He⁺ in an octant of a ball with a harmonic potential: hypervirial bounds

In atomic units, H = −½∇² − 2/r + 0.005r² acts in the 3D continuum region r < 4, 0 < θ < π/2, 0 < φ < π/2, with ψ = 0 at r = 4 and ψ = 0 on the flat part of the boundary. Use moments of the density to locate E, the lowest level with the angular factor sin²θ cos θ sin 2φ, and its force on the wall at r = R = 4, meaning −∂E/∂R at fixed potential. Levels are counted within that sector.

Bounds, including intermediate ones, are rounded outwards (lower ones down, upper ones up). Gaps come from the printed numbers.

With r = 4x and e = 32E, u = r × (radial function) obeys −u″ + Qu = eu, where Q = 12/x² − 16/x + (64/25)x². Let ∫u² dx = 1 and w = u′(1)². For g(0) = 0, the commutator with g∂ + ∂g gives ⟨Dg⟩ = g(1)w, where Dg = ½g‴ + 2(e − Q)g′ − Q′g. So
  g = x: w = 2e + 16⟨1/x⟩ − (256/25)⟨x²⟩
  g = x²: w = 4e⟨x⟩ − 24⟨1/x⟩ + 48 − (384/25)⟨x³⟩
  g = x³: w = 6e⟨x²⟩ − 45 + 80⟨x⟩ − (512/25)⟨x⁴⟩
  g = x⁴: w = 8e⟨x³⟩ − 60⟨x⟩ + 112⟨x²⟩ − (128/5)⟨x⁵⟩
  g = x⁵: w = 10e⟨x⁴⟩ − 66⟨x²⟩ + 144⟨x³⟩ − (768/25)⟨x⁶⟩
  g = x⁶: w = 12e⟨x⁵⟩ − 60⟨x³⟩ + 176⟨x⁴⟩ − (896/25)⟨x⁷⟩
  g = x⁷: w = 14e⟨x⁶⟩ − 39⟨x⁴⟩ + 208⟨x⁵⟩ − (1024/25)⟨x⁸⟩
  g = x⁸: w = 16e⟨x⁷⟩ + 240⟨x⁶⟩ − (1152/25)⟨x⁹⟩
If Dg > 0 inside and g(1) ≤ 0, the two sides have opposite signs, so no level has that e. Dg is linear in e, so checking two energies excludes all between. The windows below are placed knowing the levels, from local-energy bounds.

The term 0.005r² is at least 0. Removing the wall at r = 4 lowers every level, to the Coulomb level n = 3 + 1 = 4, so E ≥ −2²/(2·4²) = −0.1250. The search therefore starts at e = −4.

g = x − 2x² + x³ has g(1) = 0 and
  x·Dg = e(2x − 8x² + 6x³) + 64 − 141x + 80x² − (256/25)x³ + (768/25)x⁴ − (512/25)x⁵.
At e = −4 that is 64 − 149x + 112x² − (856/25)x³ + (768/25)x⁴ − (512/25)x⁵, whose coefficients of x^j(1 − x)^(5 − j) are 64, 171, 156, 1194/25, 556/25, 3.
At e = 4 that is 64 − 133x + 48x² + (344/25)x³ + (768/25)x⁴ − (512/25)x⁵, which stays above 1 on 0 < x < 1, coming closest near x = 0.85.
This excludes −4 ≤ e ≤ 4.

g = x − 4x³ + 3x⁴ has g(1) = 0 and
  x·Dg = e(2x − 24x³ + 24x⁴) + 16 + 180x − 500x² + (8144/25)x³ + (2048/25)x⁵ − (384/5)x⁶.
At e = 4 that is 16 + 188x − 500x² + (5744/25)x³ + 96x⁴ + (2048/25)x⁵ − (384/5)x⁶, which stays above 8.7 on 0 < x < 1, coming closest near x = 0.74.
At e = 10 that is 16 + 200x − 500x² + (2144/25)x³ + 240x⁴ + (2048/25)x⁵ − (384/5)x⁶, which stays above 2.4 on 0 < x < 1, coming closest near x = 0.73.
This excludes 4 ≤ e ≤ 10.

g = 12x − 97x² + 340x³ − 562x⁴ + 427x⁵ − 120x⁶ has g(1) = 0 and
  x·Dg = e(24x − 388x² + 2040x³ − 4496x⁴ + 4270x⁵ − 1440x⁶) + 2520 − 19956x + 60920x² − (2281222/25)x³ + (1754448/25)x⁴ − (140416/5)x⁵ + (71936/5)x⁶ − (327936/25)x⁷ + (21504/5)x⁸.
At e = 10 that is 2520 − 19716x + 57040x² − (1771222/25)x³ + (630448/25)x⁴ + (73084/5)x⁵ − (64/5)x⁶ − (327936/25)x⁷ + (21504/5)x⁸, which stays above 0.39 on 0 < x < 1, coming closest near x = 1.
At e = 19 that is 2520 − 19500x + 53548x² − (1312222/25)x³ − (381152/25)x⁴ + (265234/5)x⁵ − (64864/5)x⁶ − (327936/25)x⁷ + (21504/5)x⁸, which stays above 1.1 on 0 < x < 1, coming closest near x = 0.69.
This excludes 10 ≤ e ≤ 19.

g = 9x − 135x² + 860x³ − 2899x⁴ + 5463x⁵ − 5748x⁶ + 3149x⁷ − 699x⁸ has g(1) = 0 and
  x·Dg = e(18x − 540x² + 5160x³ − 23192x⁴ + 54630x⁵ − 68976x⁶ + 44086x⁷ − 11184x⁸) + 3384 − 45180x + 242740x² − (17133454/25)x³ + (5668128/5)x⁴ − (5760359/5)x⁵ + (3646032/5)x⁶ − (8389584/25)x⁷ + (5150208/25)x⁸ − (3224576/25)x⁹ + (805248/25)x¹⁰.
At e = 39 that is 3384 − 44478x + 221680x² − (12102454/25)x³ + (1145688/5)x⁴ + (4892491/5)x⁵ − (9804288/5)x⁶ + (34594266/25)x⁷ − (5754192/25)x⁸ − (3224576/25)x⁹ + (805248/25)x¹⁰, which stays above 0.49 on 0 < x < 1, coming closest near x = 0.57.
At e = 50 that is 3384 − 44280x + 215740x² − (10683454/25)x³ − (129872/5)x⁴ + (7897141/5)x⁵ − (13597968/5)x⁶ + (46717916/25)x⁷ − (8829792/25)x⁸ − (3224576/25)x⁹ + (805248/25)x¹⁰, which stays above 0.91 on 0 < x < 1, coming closest near x = 0.49.
This excludes 39 ≤ e ≤ 50.

Local-energy bounds show that the lowest level is the only one between e = 19 and 39, with the next Δ ≈ 54.1 higher. For each degree of g, linear programs extend chains of excluded windows inwards from those two values until the steps become small, each aimed part of the way to the known level and checked exactly. On what is left, any g with g(1) = 1 puts w between the extremes of Dg.
degree | new windows | e ≥ | e ≤ | gap/Δ | w ≥ | w ≤ | seconds
4 | 0 | 19 | 39 | 0.37 | 57 | 102 | 0.05
6 | 2 | 20 | 39 | 0.35 | 60 | 101 | 0.1
8 | 10 | 23.7 | 26.8 | 0.057 | 68.0 | 74.6 | 0.3
10 | 10 | 25.08 | 25.40 | 0.0059 | 71.00 | 71.70 | 0.4
12 | 12 | 25.188 | 25.211 | 4.3e-4 | 71.235 | 71.284 | 0.6
14 | 12 | 25.2017 | 25.2028 | 2.0e-5 | 71.2638 | 71.2663 | 0.7
The best of these give 0.787553 ≤ E ≤ 0.787588, and the force w/(2R³) = w/128 lies between 0.556748 and 0.556768.

The eigenfunction has e ≈ 25.20, ⟨1/x⟩ ≈ 1.593, ⟨x⟩ ≈ 0.6589 and ⟨x²⟩ ≈ 0.4520 (uncertified), so the first relation reads w ≈ 50.40 + 25.49 − 4.63 ≈ 71.3.